7 particles with the logarithmic repulsion −ln r in a periodic 2D cell

7 identical classical particles lie in a periodic cell of area 7, which is a 1 : 2 rectangle. They and their images interact by v(r) = −ln r, in a uniform neutralizing background. Enclose e₀, the least value of the energy per particle e.

Bounds, including those on the frustration, are rounded outwards (lower ones down, upper ones up). Gaps come from the printed bounds.

The edges are 1.871, 3.742, and the wave exp(2πik·x) with indices (n₁ n₂) has k² = q/14, where q = 4n₁² + n₂². Take Ewald's split v = s + w with s = ½E₁(πr²), and let a hat denote the Fourier transform. Then e = b + ½ Σ s(r) + ½ Σ m ŵ(k). The first sum is over a particle's partners and images, averaged over particles, and the second over k ≠ 0, with m = |Σ exp(2πik·x)|²/49. The constant is b = [−ŝ(0) − w(0)]/2 = −0.68049. Both sums are nonnegative, so e₀ ≥ −0.6805.

A Bravais lattice fits if its reciprocal basis has integer indices with determinant ±7. The best found are:
basis | q | first three r (partners) | ½ Σ s | ½ Σ m ŵ | e, at most
(1 3) (2 −1) | 13, 17 | 0.964 (2), 1.102 (2), 1.195 (2) | 0.0107 | 0.0134 | −0.6563
(1 2) (2 −3) | 8, 25 | 0.756 (2), 1.336 (2), 1.439 (2) | 0.0330 | 0.0468 | −0.6006
(1 1) (1 −6) | 5, 40 | 0.598 (2), 1.195 (2), 1.69 (2) | 0.091 | 0.146 | −0.443
(1 0) (0 7) | 4, 49 | 0.535 (2), 1.069 (2), 1.604 (2) | 0.134 | 0.231 | −0.315
None of 304 numerical descents beats the first.

Following Delsarte and Yudin, move a function g(x) = Σ g_k cos(2πk·x)/7 from the first sum to the second. Both stay nonnegative if g lies below s summed over images and g_k ≥ −ŵ(k), and the bound rises by [g₀ − g(0)]/2. Linear programs find g, and Taylor bounds on boxes prove the inequality. Gaps are relative to the 0.0242 between b and the upper bound. Unused waves have g_k = 0, so their ½ Σ m ŵ is dropped, which is listed for the best trial on the same scale. The relaxed (dual) optimum can give an unused wave an impossible m ≤ −0.002, and the first with k² < 5.5 is named.
q up to | waves | lower bound | gap | dropped | violated | seconds
4 | 6 | −0.6763 | 83% | 55% | m(1 1) = −0.35 | 0.2
9 | 16 | −0.6712 | 62% | 55% | m(0 5) = −0.20 | 0.2
13 | 20 | −0.6650 | 36% | 17% | m(0 5) = −0.17 | 0.09
29 | 46 | −0.6588 | 10% | under 0.1% | m(2 4) = −0.28 | 0.2
45 | 74 | −0.6583 | 8.3% | under 0.1% | m(2 6) = −0.012 | 0.3
68 | 112 | −0.6583 | 8.3% | under 0.1% | m(3 6) = −0.043 | 0.3
So −0.6583 ≤ e₀ ≤ −0.6563.

Some waves of the best certificate, with m averaged over those related by symmetry (uncertified; 0 means zero within the solvers' tolerance):
indices | number | q | k | ŵ | ŵ + g_k | m, relaxed | m, trial
(0 1) | 2 | 1 | 0.267 | 1.78 | 1.78 | 0 | 0
(0 2) | 2 | 4 | 0.535 | 0.227 | 0.211 | 0 | 0
(1 0) | 2 | 4 | 0.535 | 0.227 | 0.211 | 0 | 0
(1 1) | 4 | 5 | 0.598 | 0.145 | 0.128 | 0 | 0
(1 2) | 4 | 8 | 0.756 | 0.0463 | 0.0299 | 0 | 0
(0 3) | 2 | 9 | 0.802 | 0.0329 | 0.0186 | 0 | 0
(1 3) | 4 | 13 | 0.964 | 0.00927 | 0 | 0.38 | 0.50
(0 4) | 2 | 16 | 1.069 | 0.00384 | 0 | 0.073 | 0
(2 0) | 2 | 16 | 1.069 | 0.00384 | 0 | 0.53 | 0
(2 1) | 4 | 17 | 1.102 | 0.00289 | 0 | 0.27 | 0.50
(1 4) | 4 | 20 | 1.195 | 0.00125 | 0 | 0.63 | 0.50
(2 2) | 4 | 20 | 1.195 | 0.00125 | 0.00036 | 0 | 0
(3 2) | 4 | 40 | 1.690 | 7.04×10⁻⁶ | 0.00015 | 0 | 0.50
Over all waves, and from unrounded values, the trial's ½ Σ (ŵ + g_k) m is 10% of the gap, with 8% from (3 2), and its pairs' s − g is the rest.

The infinite triangular crystal has e = −0.66056. This cell provably frustrates it, by between 0.0022 and 0.0043 per particle.